Five particles with a Coulomb-plus-linear potential: the lowest level of each permutation symmetry

Five particles of equal mass move in the three-dimensional continuum at zero total momentum, with H = Σpᵢ²/2m + Σv(rᵢⱼ) over 10 pairs and v(r) = r − 0.5/r. Units are ħ = m = 1. Functions of their positions are sorted by Young diagrams, from the symmetric [5] to the antisymmetric [1,1,1,1,1]. Bound the bottom E of the spectrum for each diagram. Which orderings follow?

Bounds and ranges are rounded outwards (lower ends down, upper ends up). Gaps come from the printed numbers.

Pairs. At zero total momentum H is the sum over pairs of ap² + v with a = 2/5 (Hall–Post), so an even pair is above that operator's lowest even level, and an odd pair above its lowest odd one. These are at least 1.090 and 2.114. On average, even pairs outnumber odd ones by the diagram's content, Σ(column − row).
Stars. H is also half the sum, over each choice of a central particle, of the others moving independently around it in ap² + v with a = 1/4 (Lévy-Leblond). They must fill its levels as if each column of the diagram were one kind of fermion. Let Fₙ be the sum of the lowest n states; labels such as 1p count the levels within a partial wave. A column of length n then contributes [(5 − n)Fₙ + nFₙ₋₁]/2. The lowest states are at or above 0.701 (1s) and 1.687 (1p ×3).
diagram | content | even, odd pairs | pairs: E ≥
[5] | 10 | 10, 0 | 10.90
[4,1] | 5 | 7.5, 2.5 | 13.46
[3,2] | 2 | 6, 4 | 14.99
[3,1,1] | 0 | 5, 5 | 16.02
[2,2,1] | −2 | 4, 6 | 17.04
[2,1,1,1] | −5 | 2.5, 7.5 | 18.58
[1,1,1,1,1] | −10 | 0, 10 | 21.14
Stars beat pairs for none of these; for [1,1,1,1,1] they give 2.5 F₄ ≥ 14.40.

Upper bounds come from one determinant for each column, a product that has exactly that symmetry because the columns fill nested sets of oscillator orbitals, the lowest being exp(−r²/2s), filled in the order x, y, z, xx, xy, xz, yy, …. With Q quanta, their internal kinetic energy is (Q + 6)/2s, and their potential energy is a sum of Talmi integrals Iₖ, the means of v in the densities r²ᵏ exp(−r²/2s). As v is concave in r², any tangent α + λr² lies above it, and that solvable problem bounds E from the same side (envelope theory). The gap to the best lower bound is relative to the trial state's kinetic energy.
diagram | Q | ⟨V⟩ | s | E ≤ | envelope: E ≤ | gap
[5] | 0 | 10I₀ | 0.369 | 11.26 | 13.89 | 4.4%
[4,1] | 1 | (15/2)I₀ + (5/2)I₁ | 0.416 | 13.90 | 16.34 | 5.2%
[3,2] | 2 | (23/4)I₀ + (7/2)I₁ + (3/4)I₂ | 0.456 | 16.28 | 18.58 | 15%
[3,1,1] | 2 | 5I₀ + 5I₁ | 0.457 | 16.43 | 18.58 | 4.7%
[2,2,1] | 3 | (7/2)I₀ + (11/2)I₁ + I₂ | 0.492 | 18.69 | 20.67 | 18%
[2,1,1,1] | 3 | (5/2)I₀ + (15/2)I₁ | 0.493 | 18.88 | 20.67 | 3.3%
[1,1,1,1,1] | 5 | (81/8)I₁ − (11/4)I₂ + (21/8)I₃ | 0.551 | 22.97 | 24.52 | 18%

What follows. The bounds order 19 of the 21 pairs of diagrams, through chains of these steps: [5] is below [4,1]; [4,1] is below [3,2] and [3,1,1]; [3,2] and [3,1,1] are below [2,2,1] and [2,1,1,1]; [2,2,1] and [2,1,1,1] are below [1,1,1,1,1]. The step from [5] to [4,1] costs between 2.20 and 3.00.